Density-matrix conditions for a 2×4 ladder in the attractive Hubbard model

The eight sites have one orbital each, and the 10 bonds are 1–2–3–4, 5–6–7–8, 1–5, 2–6, 3–7 and 4–8. The Hamiltonian is H = −t Σ hᵢⱼ + U Σ nᵢ↑nᵢ↓, where hᵢⱼ = Σσ (c†ᵢσ cⱼσ + h.c.) hops along a bond. Here t = 1 and U = −2, so energies are in units of t.

We bound E₀, the lowest energy of this finite lattice model with four electrons and any spin, by minimizing ⟨H⟩ under conditions that every two-electron density matrix obeys. The dual solutions are verified in interval arithmetic.

Bounds are rounded outwards (lower ones down, upper ones up). Gaps, gains and their percentages come from the printed numbers, and those marked ≤ are rounded up.

The one-electron levels are ±2.618, ±1.618, ±0.618 and ±0.382, so four free electrons close a shell below a gap of 1.000. The best determinant found gives E₀ ≤ −9.4721 and a Lanczos vector of spin 0 over 784 determinants gives E₀ ≤ −9.8202, a correlation energy of 0.3481.

Averaged over spin rotations and the four permutations of the sites that preserve H, the one- and two-electron density matrices have 316 distinct entries, which fix ⟨H⟩ and are tied by ⟨Σnᵢ⟩ = 4 and ⟨c†c(Σnᵢ − 4)⟩ = 0. Condition D asks for ⟨A†A⟩ ≥ 0 for every combination A of products cc, which gives blocks of 36 singlet and 28 triplet pairs. Alone, it lets all 6 electron pairs take the ground state of two electrons with the one-body terms divided by 3. That energy is at least −2.5951 for a singlet and −1.4121 for a triplet, so E₀ ≥ 6×(−2.5951) = −15.5706. This puts 2.59 electrons in one orbital.

Q does the same for c†c†, and G for c†c less a constant, with 64 charge and 64 spin operators. T1 and T2 ask for ⟨A†A + AA†⟩ ≥ 0 with A made of ccc or of c†cc, in which three-electron terms cancel; T2 has 512 spin-½ and 224 spin-3/2 operators. Symmetry splits the blocks further.

conditions | largest block | seconds | E₀ ≥ | gap/correlation energy
DQ | 12 | 0.2 | −14.770 | 1422%
DG | 16 | 0.3 | −9.8427 | 6.5%
DQG | 16 | 0.4 | −9.8407 | 5.9%
DQG + T1 | 42 | 1.2 | −9.8392 | 5.5%
DQG + T2 terms within a bond | 17 | 0.4 | −9.8407 | 5.9%
DQG + T2 terms on any two sites | 44 | 0.7 | −9.8363 | 4.6%
DQG + T1 + T2 | 128 | 8.1 | −9.8216 | 0.40%

The optima found violate the missing conditions by these lowest eigenvalues, for A with a unit vector of coefficients over distinct products of spin orbitals.

optimum | Q (singlet, triplet) | G (charge, spin) | T1 (spin ½, 3/2) | T2 (spin ½, 3/2)
D | −0.55, −0.55 | −1.0, −2.6 | −0.77, −0.77 | −2.6, −2.6
DQ | imposed | −0.86, −1.3 | −0.30, −0.30 | −1.3, −1.3
DG | −0.018, ≥ 0 | imposed | −0.018, ≥ 0 | −0.027, −0.0097
DQG | imposed | imposed | −0.0040, ≥ 0 | −0.011, −0.0049
DQG + T1 | imposed | imposed | imposed | −0.0060, −0.0042

A most violated T2 operator at the DQG optimum has 2%, 46% and 52% of its weight on one, two and three sites. Of the 0.0191 that T1 and T2 gain together, T1 alone brings 8% and T2 within bonds 0%. Taking one block out of DQG lowers its unrounded bound by 4.493 for G's spin block, 0.009 for G's charge block, 0.007 for D's singlets, 0.006 for D's triplets and 0.002 for Q's singlets, and by under 0.001 for Q's triplets. Some of the uncertified optimal moments compare with the symmetry-averaged trial state's as follows.

moment | DQ | DQG | all five | trial state
⟨n₁⟩ | 0.433 | 0.494 | 0.496 | 0.496
⟨n₂⟩ | 0.567 | 0.506 | 0.504 | 0.504
⟨n₁↑n₁↓⟩ | 0.588 | 0.114 | 0.112 | 0.112
⟨n₂↑n₂↓⟩ | 0.739 | 0.110 | 0.107 | 0.106
⟨h₁₂⟩ | 0.387 | 0.848 | 0.855 | 0.855
⟨h₁₅⟩ | 0.353 | 0.926 | 0.932 | 0.933
⟨h₂₃⟩ | 0.513 | 0.457 | 0.446 | 0.445
⟨h₂₆⟩ | 0.434 | 0.945 | 0.948 | 0.949
⟨S₁·S₂⟩ | −0.044 | −0.062 | −0.063 | −0.064
⟨S₁·S₅⟩ | −0.042 | −0.072 | −0.073 | −0.073
⟨S₂·S₃⟩ | −0.065 | −0.018 | −0.019 | −0.019
⟨S₂·S₆⟩ | −0.046 | −0.071 | −0.072 | −0.072
natural occupation 1 | 1.298 | 1.939 | 1.939 | 1.939
natural occupation 2 | 0.702 | 1.845 | 1.860 | 1.863
natural occupation 3 | 0.601 | 0.070 | 0.064 | 0.063
natural occupation 4 | 0.488 | 0.062 | 0.057 | 0.056

As the electron number N varies, the first three rungs give these lower bounds.

N | best determinant | trial spin | E₀ ≤ | DQ | DG | DQG | last gap/correlation energy
2 | −5.54626 | 0 | −5.67276 | −5.67277 | −5.67277 | −5.67277 | ≤0.01%
3 | −7.363 | 1/2 | −7.519 | −9.241 | −7.611 | −7.602 | 53%
4 | −9.4721 | 0 | −9.8202 | −14.770 | −9.8427 | −9.8407 | 5.9%
5 | −10.601 | 1/2 | −10.945 | −22.410 | −11.261 | −11.241 | 86%
6 | −12.062 | 0 | −12.628 | −32.022 | −12.760 | −12.747 | 21%